O(3) quantum rotors on the square–octagon lattice

Each site of the infinite square–octagon lattice (the 4.8.8 tiling, whose squares are joined by link bonds) has a unit vector n with 3 components, whose squared angular momentum L² has levels l(l + 1). A site has 2 square bonds and 1 link bond.
H = ½ Σ L_i² − (1/3) Σ_square n_i·n_j − (1/6) Σ_link n_i·n_j.
Bound the ground-state energy per site, e.

Bounds are rounded outwards (lower ones down, upper ones up). Gaps come from the printed bounds.

Write the coupling as −(5/12)n·γn, where the matrix γ has 0.4 on square bonds and 0.2 on link bonds. Then −1 ≤ γ ≤ 1, and dropping L² gives e ≥ −5/12. Next give each bond the share |γ_ij| of its ends' kinetic energy. Its ground state is rotation invariant, and there it is |γ_ij| times the pendulum L² − (5/6) cos θ, with cos θ = n_i·n_j, which is tridiagonal on the zonal harmonics C_l, since cos θ C_l = ((l + 1)C_(l+1) + l C_(l−1))/(2l + 1). Its off-diagonal entries are negative, so putting any positive numbers in place of the C_l bounds it by the least ratio of a row's value to its C_l. Successive ratios C_l/C_(l−1) = 0.134, 0.0594, 1, 1, … give at least −0.1118. The shares add up to ½ per site, so e ≥ −0.056.

Completing a square gives L_i² ≥ div F_i − F_i² for any tangent field F_i. For a matrix B = b(γ), let F_i be the part of (Bn)_i tangent to the sphere, and s = n_i·(Bn)_i. Then L_i² ≥ 2(B_ii − s) + s² − (Bn)_i², and s² − 2s ≥ −1. What is left of H is a quadratic form in unit vectors, which its extreme eigenvalue bounds, so
e ≥ tr b − 1/2 − ½ max(b² + (5/6)γ),
with the trace taken per site and the maximum over −1 ≤ γ ≤ 1. Closed walks, with steps u = 0.4 and v = 0.2, give tr γ² = 2u² + v² = 0.36, tr γ⁴ = 8u⁴ + 8u²v² + v⁴ = 0.2576 and tr γ⁶ = 32u⁶ + 60u⁴v² + 18u²v⁴ + v⁶ = 0.197184, while tr γ = tr γ³ = tr γ⁵ = 0.
b = 1.123 − 0.371γ has tr b = 1.123 and b² + (5/6)γ = 1.261129 + (101/1500000)γ + 0.137641γ² ≤ 1.3989, so e ≥ −0.077.
b = 1.116 − 0.39γ − 0.078γ² has tr b = 1.08792 and b² + (5/6)γ = 1.245456 − (1393/37500)γ − 0.021996γ² + 0.06084γ³ + 0.006084γ⁴ ≤ 1.2533, so e ≥ −0.039.
b = 1.102 − 0.378γ − 0.078γ² − 0.029γ³ has tr b = 1.07392 and b² + (5/6)γ = 1.214404 + (83/375000)γ − 0.029028γ² − 0.004948γ³ + 0.028008γ⁴ + 0.004524γ⁵ + 0.000841γ⁶ ≤ 1.2145, so e ≥ −0.034.
The spherical model's b = √(5/6 + 0.359 − (5/6)γ) has tr b ≥ 1.0646 by Gauss quadrature, so e ≥ −0.032.

From above, independent rotors with |ψ|² = exp(κ cos θ) have ⟨cos θ⟩ = m(κ) = coth κ − 1/κ and energy ¼κm − (5/12)m². No κ that was tried goes below 0. Let h = (5/6)γn. The Jastrow state |ψ|² = exp(½β Σ n·h) has, by parts, the energy (¼β − ½)⟨n·h⟩. Take β = 0.97. Given the neighbours, n·h has the mean |h|m(β|h|). As m(x)/x falls, |h| ≤ 5/6, and ⟨h²⟩ ≥ 1/4 by Griffiths' inequality, ⟨n·h⟩ ≥ 0.3m(97/120) ≥ 0.07751, and e ≤ −0.019. If |ψ|² is the distribution of the directions of correlated Gaussian vectors, the bound is only −0.015.

The table collects the lower bounds, by the degree of b. Gaps to −0.019 are relative to the best trial state's |e|, 0.019.
method | e ≥ | gap | seconds
single bonds | −0.056 | 195% | –
degree 1 | −0.077 | 305% | 0.005
degree 2 | −0.039 | 105% | 0.01
degree 3 | −0.034 | 79% | 0.008
degree 5 | −0.032 | 68% | 0.01
degree 8 | −0.032 | 68% | 0.02
square root | −0.032 | 68% | 0.1
So −0.032 ≤ e ≤ −0.019. Second-order perturbation theory gives −(1/9 + 1/2 × 1/36)/6 ≈ −0.021, which isn't excluded. Spin waves give −5/12 + 0.853 ≈ 0.44, above a trial state.

With N components, the coupling scaled as N(N − 1), and the better lower bound's gap relative to the size of the upper bound:
N | factor | e ≥ (bonds) | e ≥ (square root) | e ≤ | state | gap
2 | 1/3 | −0.0188 | −0.0141 | −0.0066 | Jastrow | 114%
5 | 10/3 | −0.1851 | −0.0875 | −0.0660 | Jastrow | 33%
9 | 12 | −0.661 | −0.284 | −0.236 | Jastrow | 20%
16 | 40 | −2.187 | −0.895 | −0.787 | Gaussian | 14%
32 | 496/3 | −9.030 | −3.577 | −3.355 | Gaussian | 6.6%